An interlayer exciton above a metal gate

The carriers' planes are d = 2 apart, and the nearer is 15 from the gate, so v = 1/√(r² + 4) − 1/√(r² + 1024). In excitonic units the relative motion in the continuum plane has H = −½∇² + V, with V = −v. Enclose E, the lowest level with angular momentum m = 0.

Bounds are rounded outwards (lower ones down, upper ones up), and coefficients so as to raise the parabola. Gaps and percentages come from the printed numbers.

Near 0, v ≈ 0.46875, and far out v ≈ 510/r³. Since V ≥ −1/r, the Coulomb level with no nodes, n = 1/2, gives E ≥ −1²/(2·0.5²) = −2. V is concave in r², so it lies below the parabola −0.3902 + 0.01765r² that touches at r = 2.3. Its frequency is ω = √0.0353, so E ≤ −0.3902 + ω ≤ −0.2023.

The positive function ψ = (r + 1.9)^(1.349) exp(−0.71r) has
  Hψ/ψ = V − 0.25205 + 1.31279/(r + 1.9) − 0.2354005/(r + 1.9)².
Interval arithmetic shows that this exceeds −0.257 everywhere, so by Barta's theorem E does too.
Some values, each from the unrounded v:
r | r·v | V | parabola | Hψ/ψ
0.07 | 0.0328 | −0.468 | −0.390 | −0.115
0.2 | 0.0933 | −0.466 | −0.389 | −0.147
0.6 | 0.269 | −0.448 | −0.384 | −0.212
1 | 0.416 | −0.416 | −0.373 | −0.243
2 | 0.645 | −0.322 | −0.320 | −0.253
3 | 0.739 | −0.246 | −0.231 | −0.240
6 | 0.764 | −0.127 | 0.245 | −0.217
10 | 0.682 | −0.0682 | 1.37 | −0.212

Temple's E ≥ ⟨H⟩ − variance/(ρ − ⟨H⟩) needs a floor ρ under all but one level of m = 0. Counting nodes in a staircase below V gives ρ = −0.067. The trial φ = (1 + 0.62r)exp(−0.62r) has Hφ = (0.3844 − 0.119164r)exp(−0.62r) + Vφ, so ⟨H⟩ ≈ 0.06407 − 0.30133 = −0.23726, the first term being kinetic, with variance 5.845e-4. Subtracting 5.845e-4/0.1703 gives E ≥ −0.2407.

Lehmann's and Ritz's bounds from (1 + αr)exp(−αr), with a geometric sequence of α chosen afresh in each row. The moments (uncertified) are Ritz's, and the variance is that of the mixture with the highest Temple bound. Gaps are relative to the binding at the best upper bound.
functions | first α | ratio | ⟨r⟩ | ⟨v⟩ | variance | lower | upper | gap/binding | seconds, given the α
1 | 0.62 | – | 2.51 | 0.301 | 5.8e-4 | −0.2407 | −0.2372 | 0.015 | 0.02
2 | 0.75 | 1.5 | 2.30 | 0.313 | 1.9e-6 | −0.238553 | −0.238541 | 5.0e-5 | 0.02
3 | 0.63 | 1.3 | 2.31 | 0.312 | 1.4e-6 | −0.2385511 | −0.2385430 | 3.4e-5 | 0.03
5 | 0.5 | 1.5 | 2.31 | 0.312 | 1.9e-7 | −0.23854362 | −0.23854335 | 1.1e-6 | 0.04
8 | 0.7 | 1.2 | 2.31 | 0.312 | 7.2e-9 | −0.2385434714 | −0.2385434679 | 1.5e-8 | 0.06

So −0.2385434714 ≤ E ≤ −0.2385434679. Half of the variance comes from r < 1.6 with one function, and from r < 8.2 with 8. Relative to the binding energy, the earlier lower bounds fall short of the best upper one by 738% (Coulomb) and 7.7% (Barta).

Varying d:
d | parabola | lower | upper
0.7 | −0.35 | −0.50850 | −0.50849
1.4 | −0.2533 | −0.31515 | −0.31514
2 | −0.2023 | −0.23855 | −0.23854
2.8 | −0.1582 | −0.17964 | −0.17963
5.6 | −0.0866 | −0.09343 | −0.09342